A moment hierarchy for spins 1/2 on a polyhedron of 8 triangles and 12 quadrilaterals

All 18 sites have spin s = 1/2. H = Σ J Sᵢ·Sⱼ over 36 bonds:
J = 1 on the path 1–2–…–18, 1–3, 1–4, 1–9, 2–6, 2–10, 3–5, 4–9, 5–8, 6–17, 7–12, 7–16, 8–11, 10–17, 11–18, 12–14, 13–15, 13–18, 14–16, 15–18
It has 262,144 states and 12 site symmetries. Enclose its ground-state energy E₀.

Bounds are rounded outwards (lower ones down, upper ones up). Gaps and percentages come from the printed bounds.

Luttinger–Tisza. As a matrix, J + diag(μ) ⪰ 0 for μ = 1.35 on {1,3,4,13,14,15}, 3.28 on {2,5,9,12,16,18} and 3.93 on {6,7,8,10,11,17}. Then H + ½Σ μSᵢ² is a sum of squares, and E₀ ≥ −½Σ μ s(s+1) = −½(6×1.35×0.75 + 6×3.28×0.75 + 6×3.93×0.75) ≥ −19.2600. With s² instead, unentangled states have ⟨H⟩ ≥ −6.4200.

Or split H into solvable pieces and their symmetry images, and add up the minima. S(A) sums the spins on the sites A:
  0.5 S₆·S(2,5,7) ≥ −0.5×(1/2)×(3/2 + 1) = −0.625 [12 images]
  0.5 S(1,2,3)² ≥ 0.5×(1/2)×(3/2) = 0.375; likewise S(1,4,9)², S(3,4,5)², S(12,13,14)², S(13,15,18)² and S(14,15,16)²
Pairs in several pieces get their full J: 2×0.5 = 1 on 2–6, 6–7 (and pairs equivalent by symmetry). Subtract the squares' s(s+1) terms, 9×0.75 = 6.75. So E₀ ≥ −12×0.625 + 6×0.375 − 6.75 = −12. Luttinger–Tisza's optimum would make 0.5 S₆·S(2,5,7) ≈ −1.10, below its minimum.

Singlets on 1–9, 2–10, 3–4, 5–8, 6–17, 7–16, 11–18, 12–14, 13–15 give E₀ ≤ −9×0.75 = −6.75.

Matrix-product states of spin 0 keeping 10, 30, 100 and 110 multiplets (0.8 s) certify E₀ ≤ −9.9343, −9.9357, −9.9361 and −9.9361. From below, minimize ⟨H⟩ over moments that obey ⟨O†O⟩ ≥ 0 for O in a growing span of operators, and two commutator conditions that any ground state meets. Quadratics are Sᵢ·Sⱼ, Sᵢ×Sⱼ and the symmetric traceless tensors SᵢᵃSⱼᵇ. Gaps are relative to the best trial energy, −9.9361:
  the identity and the 18 spins, which is Luttinger–Tisza with the best μ (21 moments, <0.1 s): E₀ ≥ −19.2175, gap 93%
  + quadratics on the 36 bonds (171 moments, 0.1 s): E₀ ≥ −10.8287, gap 9.0%
  + quadratics on 90 pairs within distance 2 (656 moments, 0.8 s): E₀ ≥ −10.4752, gap 5.4%
  + quadratics on all 153 pairs (867 moments, 2 s): E₀ ≥ −10.3720, gap 4.4%
  + ⟨[H, Sᵢ·Sⱼ×Sₖ]⟩ = 0 (867 moments, 2 s): E₀ ≥ −10.3394, gap 4.1%
  + ⟨[O†, [H, O]]⟩ ≥ 0 (867 moments, 6 s): E₀ ≥ −10.2726, gap 3.4%
  + Sᵢ(Sⱼ·Sₖ) and Sᵢ·Sⱼ×Sₖ on connected sites (3910 moments, 29 s): E₀ ≥ −10.0135, gap 0.78%
So −0.55631 ≤ E₀/18 ≤ −0.55200. Entanglement gains at least −6.42 + 9.9361 = 3.5161, and the enclosure's width, 0.0774, is 2.2% of that.

The quadratics gain 8.8455 in reaching −10.3720. That bound falls to −10.5815 (2% of the gain lost) without Sᵢ·Sⱼ, falls to −10.4919 (1% of the gain lost) without Sᵢ×Sⱼ and falls to −10.3897 (under 1% of the gain lost) without the tensors.

Uncertified mean ⟨Sᵢ·Sⱼ⟩ in the last relaxation (trial state in brackets), for 84 of the 153 pairs:
  distance 1: −0.189 (−0.181) on 12 pairs like 1–2, −0.242 (−0.250) on 6 pairs like 1–3, −0.366 (−0.365) on 12 pairs like 2–6, −0.316 (−0.316) on 6 pairs like 6–7
  distance 2: 0.004 (−0.001) on 6 pairs like 1–5, 0.044 (0.045) on 12 pairs like 1–6, 0.092 (0.085) on 6 pairs like 1–10
  distance 3: −0.040 (−0.045) on 6 pairs like 1–7
  distance 4: 0.032 (0.044) on 12 pairs like 1–12
  distance 5: −0.022 (−0.040) on 6 pairs like 1–13
The pieces' gap of 21% arises as the trial state's unrounded correlations give 0.5 S₆·S(2,5,7) ≈ −0.52 against −0.625 and 0.5 S(1,2,3)² ≈ 0.51 against 0.375.

With ⟨H⟩ at most the trial energy, quadratics and commutators certify that in any ground state ⟨Sᵢ·Sⱼ⟩, averaged over the 12 pairs like 1–2, is in [−0.354, −0.161], out of [−0.75, 0.25]. Likewise S(S+1) ≤ 2.5, so the total spin is at most 1.